Density-matrix bounds for H₂BPH⁻ as the B–P bond stretches, (8e, 8o)

The model geometry is planar Cs, with these bond lengths in Å: B–P 1.82; B–H1 1.23; B–H2 1.22; P–H3 1.44. Angles: H1–B–P 119°, H2–B–P 125°, H3–P–B 99°. Dihedral: H1–B–P–H3 180°. From there B–P is set to r = 1.5, 1.82, 2.2, 2.6, 3.1, 3.6 and 4.5 Å, the pieces moving rigidly. At each point H is the Coulomb Hamiltonian of 8 electrons in the 8 natural orbitals of a ¹A′ CASSCF/cc-pVDZ solution, with 8 inner orbitals (7 a′, 1 a″) kept full. This finite model is defined by its integrals in double precision, and its lower bounds say nothing about the continuum.

Orbitals at 1.82 Å (Cs labels; main atomic weights):
1 (a′): σ(B–H2); H2 1s 40%, B 2p 24%, B 2s 18%
2 (a′): σ(P–H3); P 3p 42%, H3 1s 28%
3 (a′): σ(B–P, P–H3); P 3p 51%, B 2p 20%
4 (a″): π(B–P); P 3p 70%, B 2p 29%
5 (a″): π*(B–P); B 2p 65%, P 3p 30%
6 (a′): σ*(B–P, B–H, P–H); P 3p 39%, B 2s 25%, H3 1s 11%
7 (a′): σ*(B–P, P–H3); H3 1s 32%, P 3p 31%, P 3s 16%
8 (a′): σ*(B–H2); B 2p 39%, H2 1s 37%

E(r) is H's lowest singlet eigenvalue, in millihartree (mEh) from −367.152 hartree. The correlation energy will mean its depth below the restricted Hartree–Fock solution of H that is reached from Φ, the closed-shell determinant of these orbitals with most weight in that state. How do the lower bounds hold up along this path, and do MP2 or coupled cluster fall below them?

Energy bounds are rounded outwards (lower ones down, upper ones up), and MP2, CCSD and CCSD(T) energies towards E. The bounds' gaps, and the percentages that follow, come from the printed numbers.

⟨H⟩ is linear in the one- and two-electron density matrices (the moments), so its minimum under conditions that every state obeys is a lower bound, here certified in interval arithmetic. The minimizing moments are called the optimum. With annihilators a, occupations n = a†a and their total N, ⟨B†B⟩ ≥ 0 for any linear combination B of monomials aa (D), a†a† (Q) or a†a (G). For aaa (T1) or a†aa (T2), the three-electron terms cancel in ⟨B†B + BB†⟩ ≥ 0. The moments are spin-invariant, and obey the sum rules ⟨X(N − 8)⟩ = ⟨XS_z⟩ = 0 for X = 1 or a†a.

Full CI gives the trial state Ψ (¹A′), which is numerically exact, so the gaps below are the lower bounds' own slack.
r | natural occupations | weight of Φ | correlation energy | E ≤
1.5 Å | 1.98 1.98 1.97 1.97 0.04 0.03 0.02 0.02 | 0.95 | 62.1 | 18.064
1.82 Å | 1.98 1.98 1.97 1.95 0.05 0.03 0.02 0.02 | 0.94 | 67.0 | −67.381
2.2 Å | 1.98 1.98 1.95 1.92 0.09 0.05 0.02 0.02 | 0.91 | 77.7 | −39.596
2.6 Å | 1.98 1.98 1.90 1.88 0.13 0.10 0.02 0.02 | 0.87 | 87.6 | 12.869
3.1 Å | 1.98 1.97 1.82 1.80 0.20 0.18 0.03 0.02 | 0.80 | 91.7 | 65.07
3.6 Å | 1.98 1.97 1.66 1.55 0.45 0.35 0.03 0.02 | 0.62 | 94.6 | 97.14
4.5 Å | 1.98 1.97 1.29 1.14 0.86 0.71 0.03 0.02 | 0.31 | 113 | 117.03

Lower bounds, with each gap as a share of the correlation energy:
r | DQ | DQG | DQG+T1 | DQG+T1+T2
1.5 Å | −220 (383%) | 8.29 (16%) | 15.60 (4.0%) | 17.908 (0.25%)
1.82 Å | −497 (641%) | −75.18 (12%) | −69.103 (2.6%) | −67.571 (0.28%)
2.2 Å | −860 (1056%) | −48.08 (11%) | −41.89 (3.0%) | −40.072 (0.61%)
2.6 Å | −1087 (1256%) | 1.88 (13%) | 8.77 (4.7%) | 11.465 (1.6%)
3.1 Å | −1296 (1484%) | 48.52 (18%) | 56.08 (9.8%) | 60.00 (5.5%)
3.6 Å | −1466 (1652%) | 75.3 (23%) | 82.21 (16%) | 86.39 (11%)
4.5 Å | −1710 (1617%) | 91.6 (23%) | 98.02 (17%) | 100.17 (15%)
mean seconds | 0.1 | 0.2 | 0.5 | 3.9

Next is the DQG optimum, uncertified. An eigenvalue is the least value of a condition's mean square over B with coefficients of norm 1 (– if above −10⁻⁵). At 3.6 Å and 4.5 Å another singlet is so close that the optimum may resemble a mixture of states.
r | DQG gap | largest difference from Ψ's occupations | T1 eigenvalue | T2 eigenvalue | gap closed by T1
1.5 Å | 9.774 | 0.0077 | −0.0080 | −0.011 | 75%
1.82 Å | 7.799 | 0.0085 | −0.0073 | −0.010 | 78%
2.2 Å | 8.484 | 0.016 | −0.0088 | −0.012 | 73%
2.6 Å | 10.989 | 0.027 | −0.012 | −0.016 | 63%
3.1 Å | 16.55 | 0.053 | −0.021 | −0.030 | 46%
3.6 Å | 21.84 | 0.081 | −0.029 | −0.050 | 32%
4.5 Å | 25.43 | 0.12 | −0.052 | −0.079 | 25%

At 1.82 Å, Ψ has the leading weights |22220000⟩ 0.941, |22202000⟩ 0.018, |22111100⟩ 0.0067 (digits are occupations of that point's natural orbitals, in order). The DQG optimum violates T1, for example on orbitals 1 [σ(B–H2)], 3 [σ(B–P, P–H3)], 4 [π(B–P)] and 5 [π*(B–P)]. Take B₁ = a₅↑a₄↑a₃↑ and B₂ = a₅↑a₄↑a₁↑ (braces are anticommutators).
rounded mean of | Ψ | DQG
{B₁†, B₁} = n₃↑n₄↑n₅↑ + (1−n₃↑)(1−n₄↑)(1−n₅↑) = 1 − n₃↑ − n₄↑ − n₅↑ + n₃↑n₄↑ + n₃↑n₅↑ + n₄↑n₅↑ | 0.0008 | 0.0013
{B₂†, B₂} = n₁↑n₄↑n₅↑ + (1−n₁↑)(1−n₄↑)(1−n₅↑) | 0.0012 | −0.0005
{B₁†, B₂} = [n₄↑n₅↑ − (1−n₄↑)(1−n₅↑)]a†₃↑a₁↑ = −(1 − n₄↑ − n₅↑)a†₃↑a₁↑ | −0.0007 | −0.0021
The last column's −0.0005 for B₂ is already impossible, and the cross term makes it worse. For B = B₁ + B₂, ⟨B†B + BB†⟩ = 0.0013 − 0.0005 − 2×0.0021 = −0.0034, against 0.0006 in Ψ. Alone, this 2×2 block gives E ≥ −75.08, closing 1.3% of the gap.

That optimum also violates T2, for example on orbitals 2 [σ(P–H3)], 3 [σ(B–P, P–H3)], 6 [σ*(B–P, B–H, P–H)] and 7 [σ*(B–P, P–H3)]. Take B₁ = a†₇↓a₆↑a₂↑ and B₂ = a†₇↓a₇↑a₃↑.
rounded mean of | Ψ | DQG
{B₁†, B₁} = n₂↑n₆↑(1−n₇↓) + (1−n₂↑)(1−n₆↑)n₇↓ = n₇↓ + n₂↑n₆↑ − n₂↑n₇↓ − n₆↑n₇↓ | 0.0134 | 0.0147
{B₂†, B₂} = n₃↑n₇↑(1−n₇↓) + (1−n₃↑)(1−n₇↑)n₇↓ | 0.0035 | 0.0004
{B₁†, B₂} = [(1−n₇↓) + n₇↓]a†₂↑a†₆↑a₇↑a₃↑ = a†₂↑a†₆↑a₇↑a₃↑ | 0.0046 | 0.0048
In the last column the cross term's size exceeds the Cauchy–Schwarz limit √(0.0147×0.0004) = 0.0024. For B = B₁ − 3B₂, ⟨B†B + BB†⟩ = 0.0147 + 9×0.0004 − 6×0.0048 = −0.0105, against 0.0173 in Ψ. Alone, this 2×2 block gives E ≥ −75.12, closing 0.8% of the gap.

At 4.5 Å, where the DQG gap is largest in mEh, Ψ has the leading weights |22220000⟩ 0.310, |22202000⟩ 0.213, |22111100⟩ 0.211. The DQG optimum violates T1, for example on orbitals 3 [σ(B–P)], 4 [π(B–P)], 5 [π*(B–P)] and 6 [σ*(B–P)]. Take B₁ = a₆↓a₆↑a₅↑, B₂ = a₅↑a₃↓a₃↑ and B₃ = a₆↓a₄↑a₃↑.
rounded mean of | Ψ | DQG
{B₁†, B₁} = n₅↑n₆↑n₆↓ + (1−n₅↑)(1−n₆↑)(1−n₆↓) = 1 − n₅↑ − n₆↑ − n₆↓ + n₅↑n₆↑ + n₅↑n₆↓ + n₆↑n₆↓ | 0.421 | 0.482
{B₂†, B₂} = n₃↑n₃↓n₅↑ + (1−n₃↑)(1−n₃↓)(1−n₅↑) | 0.360 | 0.371
{B₃†, B₃} = n₃↑n₄↑n₆↓ + (1−n₃↑)(1−n₄↑)(1−n₆↓) | 0.031 | 0.006
{B₁†, B₂} = [n₅↑ + (1−n₅↑)]a†₆↑a†₆↓a₃↓a₃↑ = a†₆↑a†₆↓a₃↓a₃↑ | −0.362 | −0.371
{B₁†, B₃} = [n₆↓ + (1−n₆↓)]a†₅↑a†₆↑a₄↑a₃↑ = a†₅↑a†₆↑a₄↑a₃↑ | 0.109 | −0.064
{B₂†, B₃} = [n₃↑ + (1−n₃↑)]a†₃↓a†₅↑a₆↓a₄↑ = a†₃↓a†₅↑a₆↓a₄↑ | −0.104 | 0.001
For B = B₁ + B₂ + 2B₃, the last column gives ⟨B†B + BB†⟩ = 0.482 + 0.371 + 4×0.006 − 2×0.371 − 4×0.064 + 4×0.001 = −0.117, against 0.201 in Ψ. Alone, this 3×3 block gives E ≥ 91.8, closing 0.8% of the gap.

That optimum also violates T2, for example on orbitals 3 [σ(B–P)], 4 [π(B–P)], 5 [π*(B–P)] and 6 [σ*(B–P)]. Take B₁ = a†₄↓a₆↓a₆↑, B₂ = a†₄↓a₃↓a₃↑ and B₃ = a†₅↓a₆↑a₃↓.
rounded mean of | Ψ | DQG
{B₁†, B₁} = (1−n₄↓)n₆↑n₆↓ + n₄↓(1−n₆↑)(1−n₆↓) = n₄↓ − n₄↓n₆↑ − n₄↓n₆↓ + n₆↑n₆↓ | 0.421 | 0.478
{B₂†, B₂} = n₃↑n₃↓(1−n₄↓) + (1−n₃↑)(1−n₃↓)n₄↓ | 0.360 | 0.377
{B₃†, B₃} = n₃↓(1−n₅↓)n₆↑ + (1−n₃↓)n₅↓(1−n₆↑) | 0.031 | 0.004
{B₁†, B₂} = [(1−n₄↓) + n₄↓]a†₆↑a†₆↓a₃↓a₃↑ = a†₆↑a†₆↓a₃↓a₃↑ | −0.362 | −0.371
{B₁†, B₃} = −[n₆↑ + (1−n₆↑)]a†₅↓a†₆↓a₄↓a₃↓ = −a†₅↓a†₆↓a₄↓a₃↓ | −0.109 | 0.064
{B₂†, B₃} = −[n₃↓ + (1−n₃↓)]a†₃↑a†₅↓a₆↑a₄↓ = −a†₃↑a†₅↓a₆↑a₄↓ | 0.104 | −0.001
For B = B₁ + B₂ − 2B₃, the last column gives ⟨B†B + BB†⟩ = 0.478 + 0.377 + 4×0.004 − 2×0.371 − 4×0.064 + 4×0.001 = −0.123, against 0.201 in Ψ. Alone, this 3×3 block gives E ≥ 91.8, closing 0.8% of the gap.

MP2, CCSD (iterated from the CISD amplitudes) and CCSD(T) are floating-point values for the same H, on the restricted Hartree–Fock solution that Φ relaxes to. A – means that the method was not run, the reference being too poor, or did not converge. A ? means that the printed bounds do not decide. Unmarked values lie above E.
r | HOMO–LUMO gap (hartree) | MP2 | CCSD | CCSD(T)
1.5 Å | 0.61 | 34.6 | 18.30 | 18.190
1.82 Å | 0.48 | −48.7 | −66.79 | −67.17
2.2 Å | 0.38 | −16.3 | −37.75 | −39.13
2.6 Å | 0.33 | 46.7 | 16.6 | 13.40
3.1 Å | 0.33 | 111.9 | 68.5 | 64.77 ?
3.6 Å | 0.29 | 153.8 | 101.7 | 92.4 ?
4.5 Å | 0.20 | 194.4 | – | –
None of the values shown falls below a lower bound.

One point's lower bound and another's upper bound enclose E(4.5 Å) − E(1.82 Å), which the trial energies put at 184.411.
conditions | at least | at most | width over that
DQG | 91.6 − (−67.381) = 158.981 | 117.03 − (−75.18) = 192.21 | 18%
DQG+T1 | 98.02 − (−67.381) = 165.401 | 117.03 − (−69.103) = 186.133 | 11%
DQG+T1+T2 | 100.17 − (−67.381) = 167.551 | 117.03 − (−67.571) = 184.601 | 9.2%
DQG proves that 1.82 Å is the lowest of these points in this orbital space, whereas DQ cannot rule out 1.5 Å, 2.2 Å, 2.6 Å, 3.1 Å, 3.6 Å or 4.5 Å.